Weighted clusters for the spin-1/2 Heisenberg model on a bond-depleted face-centred cubic lattice, J = (1, 1)

Spins 1/2 sit on an infinite face-centred cubic lattice with 1/3 of its bonds removed. Its 3D cell has three sites (A1 to A3), and A2(0,−1,0) is A2 shifted by (0,−1,0) cells. Each cell's twelve bonds form two symmetry classes:
class 1, J₁ = 1: A1–A2, A1–A2(0,−1,0), A1–A3(−1,0,1), A1–A3(0,−1,1), A2–A3, A2–A3(−1,0,0) (making a connected net)
class 2, J₂ = 1: A1–A1(0,1,0), A1–A1(1,−1,0), A2–A2(1,0,0), A2–A2(0,1,0), A3–A3(1,0,0), A3–A3(1,−1,0) (making sheets)
H = Σ J Sᵢ·Sⱼ counts each bond once, with ħ = 1. Bound the ground-state energy per site, e.

Bounds are rounded outwards (lower ones down, upper ones up), and a tiny safety margin can shift even round values. Unless stated otherwise, gaps and percentages come from the printed numbers.

Let c₁, c₂ be the means of ⟨S·S⟩ over each class. Then e = 2c₁ + 2c₂. Adding angular momenta shows 4c₂ ≥ −3/2 on a four-arm star (A1, A1(0,1,0), A1(0,−1,0), A1(1,−1,0), A1(−1,1,0)) and 2c₁ + c₂ ≥ −3/4 on a triangle (A1, A2, A1(0,1,0)). Multiplying by 0.25 and 1 and summing gives e ≥ −1.1250.

Any state bounds e from above. These repeat a unit along the given cell vectors, perhaps with commuting or disjoint gates on top, so that interval arithmetic can evaluate them on the infinite lattice.
optimized unit | repeated by | e ≤
nine unentangled spins | (1,1,0) (1,−2,0) (0,0,1) | −0.5 + 10⁻⁶
nine spins with 36 commuting gates exp(−iθSᶻSᶻ), one a bond, in local axes | (1,1,0) (1,−2,0) (0,0,1) | −0.6300
one 12-site cluster | (2,0,0) (0,2,0) (0,0,1) | −0.6238
one 12-site cluster joined by three 4-site gates | (2,0,0) (0,2,0) (0,0,1) | −0.6770

For Anderson's cluster bound, spread one cell's total couplings, 6 for c₁ and 6 for c₂, over the matching terms in a cluster, to make an operator W. Averaged over its symmetry copies, ⟨W⟩ = 3e in the ground state, so e ≥ λ/3 for its lowest eigenvalue λ. The weights can be tuned, and other terms added with weights that cancel over equivalent places, since neither changes that average. These are five of 46 clusters tried with tuned weights, each the best trade-off of bound and simplicity in its size range, except V, picked as a weaker contrast:
I, a triangle with two of its 16 neighbours: A1, A2, A1(0,1,0), A2(0,−1,0), A2(0,1,0)
II, a class-1 bond with six of its twelve neighbours: A1, A2, A1(0,1,0), A2(0,−1,0), A1(0,−1,0), A2(0,1,0), A2(−1,0,0), A3(−1,0,0)
III, A1 with its eight neighbours and two further sites: A1, A1(0,−1,0), A1(−1,1,0), A2(0,−1,0), A3(−1,0,1), A2, A3(0,−1,1), A1(0,1,0), A1(1,−1,0), A2(−1,0,0), A3(−1,−1,1)
IV, A1 with its eight neighbours and four further sites: A1, A1(0,−1,0), A1(−1,1,0), A1(−1,0,0), A2(0,−1,0), A3(−1,0,1), A1(0,1,0), A1(1,−1,0), A1(1,0,0), A2, A3(0,−1,1), A2(−1,0,0), A3(−1,−1,1)
V, a class-2 square with eight of its 20 neighbours and one further site: A1, A1(0,1,0), A1(1,0,0), A1(1,−1,0), A1(1,1,0), A1(2,−1,0), A1(2,0,0), A2, A3(0,−1,1), A2(0,−1,0), A3(−1,0,1), A3(0,0,1), A2(1,−1,0)

The table has certified lower bounds on e, with the number of free weights in brackets. The gap is from a row's best bound to the best trial state's energy, relative to that energy's magnitude, 0.6770.
cluster | sites | bonds by class | equal weights | tuned weights | added pair terms | added four-site terms | gap | seconds
I | 5 | 4+3 | −1.2360 | −1.0764 (5) | −1.0764 (6) | −1.0764 (9) | 59% | <0.1
II | 8 | 7+5 | −1.1910 | −0.9254 (10) | −0.9090 (15) | −0.9015 (36) | 33% | 0.3
III | 11 | 10+8 | −1.1247 | −0.8475 (7) | −0.8349 (15) | −0.8287 (36) | 22% | 2
IV | 13 | 12+12 | −1.0405 | −0.8461 (10) | −0.8184 (26) | not run | 21% | 5
V | 13 | 10+12 | −1.1596 | −0.9125 (9) | −0.8863 (24) | not run | 31% | 4
On IV, tuned weights close 53% of the gap from −1.0405 and added pair terms 7.6%. The 11 sites of III beat the 13 of V by 0.0576.

Number the sites of III from 1 to 11. Each row's terms share its weight evenly.
for | terms | equal weight | mean in a ground state of that W | tuned weight
c₁ | 1–4, 1–5 | 1.2 | −0.024 | 1.938
c₁ | 1–6, 1–7 | 1.2 | 0.004 | 1.927
c₁ | 2–4, 3–5 | 1.2 | −0.356 | 1.072
c₁ | 2–11, 3–10 | 1.2 | −0.500 | 0
c₁ | 6–8, 7–9 | 1.2 | −0.148 | 1.063
c₂ | 1–2, 1–3 | 1.5 | −0.113 | 2.969
c₂ | 1–8, 1–9 | 1.5 | −0.447 | 2.946
c₂ | 4–6, 5–7 | 1.5 | −0.507 | 0.075
c₂ | 6–10, 7–11 | 1.5 | −0.363 | 0.01
Equal weights let c₁ be −0.500 on 2–11 but 0.004 on the equivalent 1–6. Tuning gives these two terms the weights 0 and 0.96, and both means become −0.108 in a mixture of the tuned W's lowest states. For total Sᶻ = 1/2, 3/2, 5/2, 7/2, 9/2, W's lowest levels are −2.5425, −2.5425, −2.5425, −2.5387, −2.5350, and no other sector goes below the least of them. With these rounded weights, interval Cholesky factorization proves W ≥ −2.5426, so e ≥ −0.8476. The table's −0.8475 comes from a separate certificate, with the weights tuned to seven decimals.

That optimum still tells apart operators that the lattice makes equivalent. Added terms equalize the sets (a), (b) and (c) in turn, each the best of up to four tried, using four of the eight further free weights.
set | added terms | mean just before its turn | weight
(a) | S·S on 2–10, 3–11 | −0.198 | −0.338
(a) | S·S on 6–9, 7–8 | 0.076 | 0.337
(a) | S·S on 8–10, 9–11 | −0.028 | 0.001
(b) | S·S on 1–10, 1–11 | 0.035 | −0.413
(b) | S·S on 4–9, 5–8 | 0.124 | 0.413
(c) | S·S on 2–9, 3–8 | 0.185 | 0.233
(c) | S·S on 4–10, 5–11 | 0.048 | −0.233
The nine earlier weights are now 2.3, 2.034, 0.867, 0.063, 0.736, 2.82, 2.778, 0.317, 0.085. With this rounding, W ≥ −2.5111, so e ≥ −0.8371, a gain of 0.0105. With unrounded weights, the three steps bring 35%, 39% and 26% of the gain. The table's −0.8349 comes from a separate certificate, with all 15 free weights tuned to seven decimals.

The best lower bound is the table's entry for IV with added pair terms, whose certificate isn't printed. So −0.8184 ≤ e ≤ −0.6770, which is 0.1770 to 0.3184 below the unentangled state's −0.5.
uncertified mean | optimum of cluster IV | best trial state | difference × coefficient in e
c₁ | −0.0959 | −0.0512 | 0.0894
c₂ | −0.3133 | −0.2874 | 0.0518
The last column adds up to 0.1412, which differs from cluster IV's gap of 0.1414 owing to rounding.

Retuning cluster IV, without added terms, at other values of J₂ gives these bounds, beside its uncertified means:
J₂ | e ≥ | c₁ | c₂
0.25 | −0.6251 | −0.34 | 0.12
0.5 | −0.6151 | −0.27 | −0.08
0.75 | −0.7028 | −0.17 | −0.25
1.25 | −1.0111 | −0.08 | −0.34
1.5 | −1.1850 | −0.06 | −0.35
2 | −1.5439 | −0.05 | −0.36
Used as a trial state at another J₂, the original ground state has energy e + (2c₂)(J₂ − 1), which can't be below that row's bound. Since e ≤ −0.6770, J₂ = 2 gives c₂ ≥ (−1.5439 + 0.6770)/2 ≥ −0.434 and J₂ = 0.5 gives c₂ ≤ (−0.6151 + 0.6770)/(−1) ≤ −0.061.